Two-sided bounds on the two lowest ¹F° levels of the two-electron ion with Z = 1.25

Two electrons move in continuous space around a fixed nucleus of charge 1.25. In atomic units,
H = p₁²/2 + p₂²/2 − 1.25/r₁ − 1.25/r₂ + 1/r₁₂.
The ¹F° sector has L = 3, odd parity and symmetry in the positions of 1 and 2. Its continuum starts at E∞ = −0.78125, the 1s energy of the one-electron ion. Enclose its lowest levels E₁ ≤ E₂, relative to the binding energies Bₖ = E∞ − Eₖ.

Bounds and the final ranges are rounded outwards (lower ends down, upper ends up). Gaps, shortfalls and percentages in the text come from the printed numbers, unless stated otherwise.

Dropping the repulsion. Removing the positive term 1/r₁₂ lowers every level and leaves the hydrogenic energies −0.78125/n₁² − 0.78125/n₂², of which those with both particles above 1s lie in the continuum. So E₁ ≥ −0.8300782 (1s4f), E₂ ≥ −0.8125000 (1s5f), E₃ ≥ −0.8029514 (1s6f) and E₄ ≥ −0.7971939 (1s7f). These products are symmetrized. The radial functions begin 1s ∝ exp(−1.25r), 4f ∝ r³ exp(−0.3125r), 5f ∝ r³(1 − 0.0625r) exp(−0.25r), 6f ∝ r³(1 − (5/48)r + 0.00241r²) exp(−(5/24)r) and 7f ∝ r³(1 − 0.134r + 0.00531r² − 6.33e-5r³) exp(−(5/28)r).

Bazley's projection. Part of the repulsion can be put back: summed over the lowest j of these states, Cauchy–Schwarz gives 1/r₁₂ ≥ Σ |m⟩(D⁻¹)ₘₙ⟨n| with Dₘₙ = ⟨m|r₁₂|n⟩. For 1s4f, 1s5f, 1s6f and 1s7f,
D ≈ [14.5, −4.24, −1.56, −0.881; −4.24, 25.2, −7.20, −2.72; −1.56, −7.20, 38.4, −10.5; −0.881, −2.72, −10.5, 54.0],
D⁻¹ ≈ [0.0742, 0.0147, 0.00667, 0.00325; 0.0147, 0.0456, 0.0104, 0.00456; 0.00667, 0.0104, 0.0300, 0.00647; 0.00325, 0.00456, 0.00647, 0.0201],
whose diagonal keeps 95%, 91%, 86% and 79% of their mean repulsions 0.0781, 0.0500, 0.0347 and 0.0255. Adding such a matrix, unrounded, to the j energies and diagonalizing gives the bounds below, for some of the j tried. States left out keep their energies, and are named in brackets where they set a bound.
j | up to | E₁ ≥ | E₂ ≥ | E₃ ≥
1 | 1s4f | −0.8125000 (1s5f) | −0.8029514 (1s6f) | −0.7971939 (1s7f)
2 | 1s5f | −0.8029514 (1s6f) | −0.7971939 (1s7f) | −0.7934571 (1s8f)
3 | 1s6f | −0.7971939 (1s7f) | −0.7934571 (1s8f) | −0.7908951 (1s9f)
4 | 1s7f | −0.7934571 (1s8f) | −0.7908951 (1s9f) | −0.7890625 (1s10f)
20 | 1s23f | −0.7832069 | −0.7826064 (1s24f) | −0.7825020
21 | 1s24f | −0.7832069 | −0.7825020 | −0.7825000 (1s25f)
23 | 1s26f | −0.7832069 | −0.7825020 | −0.7823217 (1s27f)
25 | 1s28f | −0.7832069 | −0.7825020 | −0.7821790 (1s29f)
26 | 1s29f | −0.7832069 | −0.7825020 | −0.7821192
28 | 1s31f | −0.7832069 | −0.7825020 | −0.7821192

Temple and Lehmann. Take the bound on E₃, rounded down, as ρ = −0.78212. No level lies between E₂ and ρ, so (H − E₂)(H + 0.78212) ≥ 0. Any ψ with ⟨H⟩ < −0.78212 and variance σ² then gives E₂ ≥ ⟨H⟩ − σ²/(−0.78212 − ⟨H⟩). Temple's bound uses the second Rayleigh–Ritz function, and Lehmann's the function that maximizes the right-hand side, among
ψ = [w₂³P(Ω) + w₁w₂²P(Ω − 2) + w₁²w₂P(Ω − 4) + w₁³P(Ω − 6)] exp(−1.25r₁ − 0.044r₂) + [w₂³P(Ω − 2) + w₁w₂²P(Ω − 3)] exp(−0.96r₁ − 0.96r₂) + (1 ↔ 2),
where wⱼ = xⱼ + iyⱼ, and each P(n) is any polynomial of degree n in r₁, r₂, r₁₂ (absent for n < 0). For φ = w₂³ exp(−1.25r₁ − 0.044r₂), with θᵢ the angle at particle i,
Hφ/φ ≈ −0.782218 − 1.074/r₂ + 1/r₁₂,
[H, r₁₂]φ/φ ≈ −5/r₁₂ + 1.25 cos θ₁ + 0.044 cos θ₂ + 3w₁/(w₂r₁₂),
so a factor 1 + 0.5r₁₂ cancels φ's pole at r₁₂ = 0. The table gives the Ritz upper bound, that function's variance, the two lower bounds, and the gap from Lehmann to Ritz.
Ω | terms | Ritz | σ² | Temple | Lehmann | gap/B₂ | seconds
1 | 4 | −0.782470 | 3.83e-8 | −0.78258 | −0.782568 | 0.078 | 0.03
2 | 12 | −0.782498 | 3.98e-8 | −0.78261 | −0.782531 | 0.026 | 0.09
3 | 29 | −0.7824999 | 3.05e-8 | −0.782581 | −0.7825027 | 0.0022 | 0.2
4 | 60 | −0.7825000 | 1.98e-8 | −0.782553 | −0.7825026 | 0.0021 | 0.6
5 | 110 | −0.7825000 | 1.20e-8 | −0.782532 | −0.7825025 | 0.0020 | 1
6 | 185 | −0.7825000 | 6.94e-9 | −0.782519 | −0.7825024 | 0.0019 | 4
7 | 291 | −0.78250007 | 3.72e-9 | −0.7825099 | −0.7825021 | 0.0016 | 10
Interval arithmetic certifies −0.7825021 ≤ E₂ ≤ −0.78250007, and the upper bound gives the scale B₂ ≈ 0.001250.

A certificate of 9 terms:
ψ = (1 + 0.0034r₁₂ + 0.0048r₂² − 0.0021r₁r₂ + 0.0021r₁r₁₂ − 0.000016r₁₂² − 0.000048r₂³ + 0.00002r₁r₂² − 0.00002r₁r₂r₁₂) w₂³ exp(−1.25r₁ − 0.044r₂) + (1 ↔ 2)
has ⟨H⟩ ≈ −0.78228529 and σ² ≈ 3.595e-8. Subtracting 3.595e-8/0.00016529 gives E₂ ≥ −0.7825028, which is 0.0022 B₂ short of the upper bound. Refitting without each term in turn, with unrounded coefficients, multiplies the shortfall by 1.0, 1.6, 4.6, 1.6, 1.6, 1.6, 12, 1.6, 1.6. With so few terms the bound is still weaker than Bazley's −0.7825020.

Lehmann's bound on E₂ at Ω = 5, with other proved values of ρ, each rounded down, and its shortfall from the upper bound −0.78250007:
level that ρ bounds, and how | ρ | E₂ ≥ | shortfall/B₂
E₃, Bazley, j = 21 | −0.7825 | −0.78321 | 0.57
E₃, as above | −0.78212 | −0.7825025 | 0.0019
Taking E∞ for ρ, as if no level lay between, would return −0.78181, which exceeds the upper bound and is false.

Level 1. The lower bound on E₂, rounded down, now serves as ρ = −0.782503, with
ψ = [w₂³P(Ω) + w₁w₂²P(Ω − 2) + w₁²w₂P(Ω − 4) + w₁³P(Ω − 6)] exp(−1.25r₁ − 0.094r₂) + [w₂³P(Ω − 2) + w₁w₂²P(Ω − 3)] exp(−0.96r₁ − 0.96r₂) + (1 ↔ 2). Its first term has Hφ/φ ≈ −0.785668 − 0.874/r₂ + 1/r₁₂.
Ω | terms | Ritz | σ² | Temple | Lehmann | gap/B₁ | seconds
0 | 1 | −0.782706 | 1.73e-6 | −0.7913 | −0.7913 | 4.4 | 0.02
1 | 4 | −0.783117 | 3.18e-7 | −0.78364 | −0.78345 | 0.17 | 0.03
2 | 12 | −0.783188 | 8.20e-8 | −0.78331 | −0.783227 | 0.020 | 0.1
3 | 29 | −0.7832010 | 2.18e-8 | −0.783233 | −0.7832088 | 0.0040 | 0.3
4 | 60 | −0.7832029 | 6.66e-9 | −0.7832125 | −0.7832049 | 0.0010 | 0.6
5 | 110 | −0.78320323 | 1.38e-9 | −0.7832053 | −0.78320376 | 2.7e-4 | 2
6 | 185 | −0.783203256 | 2.70e-10 | −0.78320365 | −0.78320340 | 7.4e-5 | 4
7 | 291 | −0.7832032583 | 4.043e-11 | −0.783203317 | −0.783203289 | 1.6e-5 | 10
So −0.783203289 ≤ E₁ ≤ −0.7832032583, and the upper bound gives the scale B₁ ≈ 0.001953.

A certificate of 8 terms:
ψ = (1 + 0.046r₂ + 0.0063r₁₂ − 0.001r₁r₂ + 0.001r₁r₁₂ − 0.000081r₁₂² + 0.000016r₂³ + 0.0000004r₁₂³) w₂³ exp(−1.25r₁ − 0.094r₂) + (1 ↔ 2)
has ⟨H⟩ ≈ −0.78319532 and σ² ≈ 1.10e-8. Subtracting 1.10e-8/0.00069232 gives E₁ ≥ −0.7832113, which is 0.0041 B₁ short of the upper bound. Refitted without each term in turn, the shortfall grows by factors of 6.4, 6.1, 2.5, 5.2, 5.2, 1.7, 20, 1.4. With so few terms the bound is still weaker than Bazley's −0.7832069.

Where the slack in E₁ is. By quadrature, each range of the larger distance holds these shares of the Ritz function's probability and variance:
max(r₁, r₂) | probability at Ω = 5 | σ² at Ω = 2 | σ² at Ω = 5
below 0.4 | < 0.1% | < 0.1% | < 0.1%
0.4 to 5 | < 0.1% | 4.3% | 35.4%
5 to 70 | 51.2% | 80.7% | 54.1%
70 to 200 | 48.8% | 15.0% | 10.2%
above 200 | < 0.1% | < 0.1% | 0.3%

What mattered for E₁. With the space at Ω = 5 restricted in one way at a time, the unrounded bounds lie this far from the unrounded Ritz value at Ω = 7, in units of B₁:
restriction | terms | Ritz above | Lehmann below
full space | 110 | 1.4e-5 | 2.6e-4
without exp(−0.96r₁ − 0.96r₂) | 80 | 1.5e-5 | 5.1e-4
no r₁₂ in P | 50 | 5.3e-5 | 0.026
even powers of r₁₂ in P | 70 | 1.6e-5 | 0.0022
P linear in r₁₂ | 81 | 1.4e-5 | 2.7e-4
P quadratic in r₁₂ | 98 | 1.4e-5 | 2.6e-4
only the factor w₂³ | 76 | 1.4e-5 | 3.0e-4
exact cusps for each factor and exponential | 82 | 7.4e-5 | 0.017

Bazley's slack. At j = 28, with an eigenvector of about 0.607 1s7f − 0.523 1s6f − 0.462 1s8f + 0.27 1s5f + …, the bound E₁ ≥ −0.7832069 falls short of the best upper bound by 0.0019 B₁. By the unrounded bounds, adding the single state 2p3d recovers 0.45% of the shortfall, 2s4f 0.022%, 2p4d 4.1%, 3p3d 0.055%, 3s4f 0.0026% and 3p4d 0.63%. These gains needn't add, and these states together recover 5.0%.

What follows. Far out, the outer electron feels −0.25/r, so B = 0.03125/ν² defines an effective quantum number ν. For E₂ Lehmann's bound is not the best one, and the better one is used for Bₖ. One unit of energy is about 27.211 eV, and the approximate values come from the lower ends. The last 3 columns show how far each lower bound falls short of the best upper one, divided by that level's scale.
k | Bₖ | ≈ Bₖ in eV | ν | no repulsion | Bazley | Lehmann
1 | 0.0019532583 to 0.0019532890 | 0.0532 | 3.99983 to 3.99987 | 24 | 0.0019 | 1.6e-5
2 | 0.00125007 to 0.00125200 | 0.0340 | 4.996 to 5.000 | 24 | 0.0015 | 0.0016